⁷³Se in the p3/2–f5/2–p1/2 shell model with pairing and quadrupole forces

⁷³Se is modelled as six protons and eleven neutrons outside an inert ⁵⁶Ni core, in the finite basis of the orbits 1p3/2, 0f5/2 and 1p1/2 at ε = 0, 0.8 and 1.1 MeV. They interact only through isovector pairing of time-reversed states, with G = 0.3 MeV (so that a J = 0 pair in one orbit gains (j + ½)G), and the force −0.1 MeV·(r₁r₂/b²)² P₂(cos θ₁₂) between distinct nucleons, for oscillator orbitals of length b. Bound the ground-state energy E, the lowest of 1,469 levels.

Bounds are rounded outwards (lower ones down, upper ones up). Gaps come from the printed numbers.

Diagonal elements of the interaction V, in MeV:
p3/2–p3/2, J = 0…3: −1.00, −0.08, 0.24, −0.08
p3/2–f5/2, J = 1…4: −0.35, 0.10, 0.20, −0.15 (T = 0) and −0.30, −0.01, 0.31, −0.08 (T = 1)
p3/2–p1/2, J = 1, 2: −0.41, −0.08 (T = 0) and 0.41, 0.08 (T = 1)
f5/2–f5/2, J = 0…5: −1.36, −0.30, −0.05, 0.19, 0.23, −0.17
f5/2–p1/2, J = 2, 3: 0.06, −0.28 (T = 0) and −0.06, 0.28 (T = 1)
p1/2–p1/2, J = 0, 1: −0.30, 0
Between J = 0 pairs in p3/2, f5/2, p1/2, V ≈ [−1.00, −0.83, −1.00; −0.83, −1.36, −1.00; −1.00, −1.00, −0.30].

Average over all determinants of protons (p3/2)⁴ (f5/2)², neutrons (p3/2)⁴ (f5/2)⁶ (p1/2)¹. Pair counts times means of the unrounded V, isospin 0 then 1, are 10·(−0.0810) + 18·0.0350 for p3/2–p3/2, 16·(−0.0200) + 48·0.0200 for p3/2–f5/2, 2·(−0.2025) + 6·0.2025 for p3/2–p1/2, 7·(−0.0661) + 21·0.0326 for f5/2–f5/2 and 1·(−0.1400) + 7·0.1400 for f5/2–p1/2. With Σε = 7.5, this centroid gives E ≤ 9.84.

H is the sum over 136 pairs of V + (ε₁ + ε₂)/16, whose lowest eigenvalues, with their (J, T), are at least −2.749 (0, 1), −0.964 (1, 0), −0.785 (1, 0), −0.689 (2, 0) and −0.657 (2, 1). So E ≥ 136·(−2.749) ≥ −373.87. By Sasaki's bound one pair state holds at most (17 − 1)/2 = 8 pairs, so filling the multiplets gives E ≥ 24·(−2.749) + 24·(−0.964) + 24·(−0.785) + 40·(−0.689) + 24·(−0.657) ≥ −151.28.

Minimizing ⟨H⟩ over two-body density matrices that obey necessary conditions gives a lower bound. Coupled to good angular momentum, the matrix has 63 entries, with ⟨T²⟩ ≥ 35/4. D, Q and G require ⟨O†O⟩ ≥ 0 for O = aa, a†a† and a†a, and T1 and T2 require ⟨O†O + OO†⟩ ≥ 0 for a†a†a† and a†a†a, in blocks labelled by the rank and isospin of O. Where a row's optimum clearly violates a block not yet imposed, one is named. The last row gives up isospin averaging, to fix exactly Z = 6 valence protons.
conditions | blocks, largest size | E ≥ | gap | violated eigenvalue | time
D | 10, 5 | −373.80 | 9144% | G(1, 0): −15 | 30 ms
DQ | 20, 5 | −47.60 | 1284% | G(1, 0): −2.5 | 50 ms
DG | 22, 8 | −4.81 | 253% | Q(3, 0): −0.25 | 80 ms
DQG | 32, 8 | 1.47 | 102% | T2(1/2, 1/2): −0.16 | 70 ms
+T1 | 45, 22 | 1.47 | 102% | T2(1/2, 1/2): −0.16 | 0.2 s
+T2 | 60, 66 | 3.45 | 54% | – | 0.9 s
+sharp Z | 64, 130 | 5.46 | 5.5% | – | 23 s
From above, Hartree–Fock (0.1 s) gives 8.37 and diagonalization (1,469 states, 0.1 s) gives 5.69. So 5.46 ≤ E ≤ 5.69 MeV, with the lower bound from the +sharp Z row, whose own certificate isn't printed. Gaps to that upper bound are shares of 4.15 MeV, the trial state's gain below the centroid.

In the trial state, the DQG certificate's squares make up its gap of 4.22 MeV (Q 51%, G 49%). Of its 12 G blocks, these matter most. Listed, from unrounded values, are the lowest eigenvalue at the DQ optimum, the MeV lost if the block is dropped, its squares' value in the trial state, and the main transitions in its leading square (where that is well determined).
block | eigenvalue | loss | value | transitions
(1, 0) | −2.50 | 3.6 | 0.90 | 47% p3/2→p3/2, 38% f5/2→f5/2, 12% f5/2→p3/2
(3, 0) | −1.77 | 1.4 | 0.46 | 35% p1/2→f5/2, 32% f5/2→f5/2, 18% f5/2→p1/2
(2, 0) | −1.77 | 1.1 | 0.63 | 30% f5/2→p3/2, 25% p1/2→f5/2, 16% f5/2→p1/2
(0, 0) | 1.73 | 0.026 | 0.08 | –

The orbits' occupations (uncertified), and the number of pairs in the fullest J = 0 isotriplet, with I the total spin:
optimum | p3/2 | f5/2 | p1/2 | pairs | ⟨I²⟩
DQ | 6.07 | 8.93 | 2.00 | 22.09 | −177.9
DQG | 6.07 | 8.60 | 2.33 | 3.74 | 0.0
+T1 | 6.07 | 8.60 | 2.33 | 3.74 | 0.0
+T2 | 6.47 | 8.82 | 1.71 | 3.39 | 0.8
Hartree–Fock | 7.05 | 7.95 | 2.00 | 2.38 | 12.5
diagonalization | 6.66 | 8.63 | 1.71 | 3.15 | 0.8

With ⟨H⟩ ≤ 5.69 added, the last rung proves that the lowest state has, on average, 6.04 to 7.20 nucleons in p3/2, 7.99 to 9.22 in f5/2 and 1.35 to 2.31 in p1/2. So p3/2 holds at least 0.80 fewer than the 8 of simple filling.